Bounds on the charge gap of a seven-site cluster with 14 bonds in the Hubbard model

The seven sites have one orbital each, and the 14 bonds are 1–2–…–7, 1–4, 1–7, 2–5, 2–6, 2–7, 3–6, 4–6 and 4–7. The Hamiltonian is H = −t Σ hᵢⱼ + U Σ nᵢ↑nᵢ↓, where hᵢⱼ = Σσ (c†ᵢσ cⱼσ + h.c.) hops along a bond. Here t = 1 and U = 4, so energies are in units of t.

E(N) is the lowest energy of this finite lattice model with N electrons and any spin. We bound Δ = E(8) + E(6) − 2E(7).

Bounds are rounded outwards (lower ones down, upper ones up). Differences and percentages come from the printed numbers.

The one-electron levels are −4.1433, −0.7724, 0 (twice), 0.5460, 1.7425 and 2.6272, so seven free electrons leave an open shell, with three in the two orbitals at 0.

energy | N = 6 | N = 7 | N = 8 | second difference
free electrons | −9.8314 | −9.8314 | −9.8314 | 0.0000
least interaction energy | 0 | 0 | 4 | 4
best determinant found (upper bounds) | −6.401 | −4.290 | −1.343 | 0.836
Lanczos vector (upper bounds) | −6.973 | −4.854 | −2.011 | 0.724

The Lanczos vectors have spins 0, 1/2 and 1. To prove Δ > 0, lower bounds on E(6) and E(8) must add up to more than 2×(−4.854) = −9.708. For each N we minimize ⟨H⟩ over moments for which ⟨A†B⟩ is a positive semidefinite matrix and ⟨A†(Σnᵢ − N)⟩ = 0, averaging over the four permutations of the sites that preserve H, and verify the dual solution in interval arithmetic. For N = 7 every multiplet has a member with total Sᶻ = ½, so that is fixed too. Rung 0 draws A and B from 1, cᵢσ, nᵢ, nᵢ↑nᵢ↓, cᵢ↑cᵢ↓ and the spins Sᵢ, and each later rung adds a family, all together with adjoints, spin-rotated images and i ↔ j.

rung | added | most moments | seconds | E(6) ≥ | E(7) ≥ | E(8) ≥ | Δ ≥ | Δ ≤
0 | – | 165 | 0.2 | −9.832 | −9.396 | −5.396 | −5.520 | 9.808
1 | nᵢ↓cᵢ↑ on the 7 sites | 233 | 0.2 | −7.930 | −6.265 | −3.417 | −1.639 | 3.546
2 | Sᶻᵢcⱼ↑ + S⁻ᵢcⱼ↓ on the 14 bonds | 699 | 0.8 | −7.252 | −5.529 | −2.709 | −0.253 | 2.074
3 | Sᶻᵢcₖ↑ + S⁻ᵢcₖ↓ on the 7 pairs i, k two bonds apart | 1071 | 1.8 | −7.076 | −5.177 | −2.370 | 0.262 | 1.370
4 | nᵢcⱼ↑ on the 14 bonds | 1767 | 6.4 | −7.051 | −5.147 | −2.319 | 0.338 | 1.310
5 | c†ⱼ↓cᵢ↑cᵢ↓ on the 14 bonds | 2653 | 14 | −7.025 | −5.080 | −2.279 | 0.404 | 1.176
6 | c†c and cc on all 21 pairs (the D, Q and G conditions) | 2913 | 18 | −7.004 | −5.028 | −2.250 | 0.454 | 1.072

Rung 3 is the first to prove Δ > 0. By the last, seven electrons are favoured over both 6 and 8 for every chemical potential between −4.854 + 7.004 = 2.150 and −2.250 + 4.854 = 2.604. The last brackets on the three energies are 0.031, 0.174 and 0.239 wide, which makes that on Δ 0.618 wide, or 85% of the trial states' |Δ|.

Rung 6 gives these bounds when it is told less about the sector.

rung 6 with | E(6) ≥ | E(7) ≥ | E(8) ≥ | Δ ≥ | Δ ≤
no condition on Sᶻ | −7.004 | −5.050 | −2.250 | 0.454 | 1.116
only ⟨Σnᵢ⟩ = N | −7.005 | −5.053 | −2.254 | 0.449 | 1.122

These are some of the last rung's uncertified moments, with the symmetry-averaged trial states' in brackets.

moment | N = 6 | N = 7 | N = 8
⟨n₁⟩ | 0.883 (0.883) | 1.018 (1.044) | 1.182 (1.137)
⟨n₂⟩ | 0.850 (0.849) | 1.004 (0.968) | 1.177 (1.300)
⟨n₃⟩ | 0.930 (0.933) | 1.000 (1.003) | 1.108 (1.061)
⟨n₆⟩ | 0.732 (0.729) | 0.989 (1.017) | 1.110 (1.075)
⟨n₇⟩ | 0.826 (0.824) | 0.984 (0.995) | 1.136 (1.066)
Σ⟨nᵢ↑nᵢ↓⟩ | 0.436 (0.448) | 0.716 (0.747) | 1.393 (1.519)

Around other electron numbers, rung 4 gives:

N | E(N) ≥ | E(N) ≤ | Δ ≥ | trial Δ | Δ ≤
3 | −8.286 | −8.283 | – | – | –
4 | −8.247 | −8.221 | 0.391 | 0.503 | 0.555
5 | −7.765 | −7.656 | 0.014 | 0.118 | 0.336
6 | −7.051 | −6.973 | 1.034 | 1.436 | 1.592
7 | −5.147 | −4.854 | 0.338 | 0.724 | 1.310
8 | −2.319 | −2.011 | −0.071 | 0.322 | 0.938
9 | 1.054 | 1.154 | 0.082 | 0.407 | 0.607
10 | 4.709 | 4.726 | 1.244 | 1.352 | 1.386
11 | 9.642 | 9.650 | – | – | –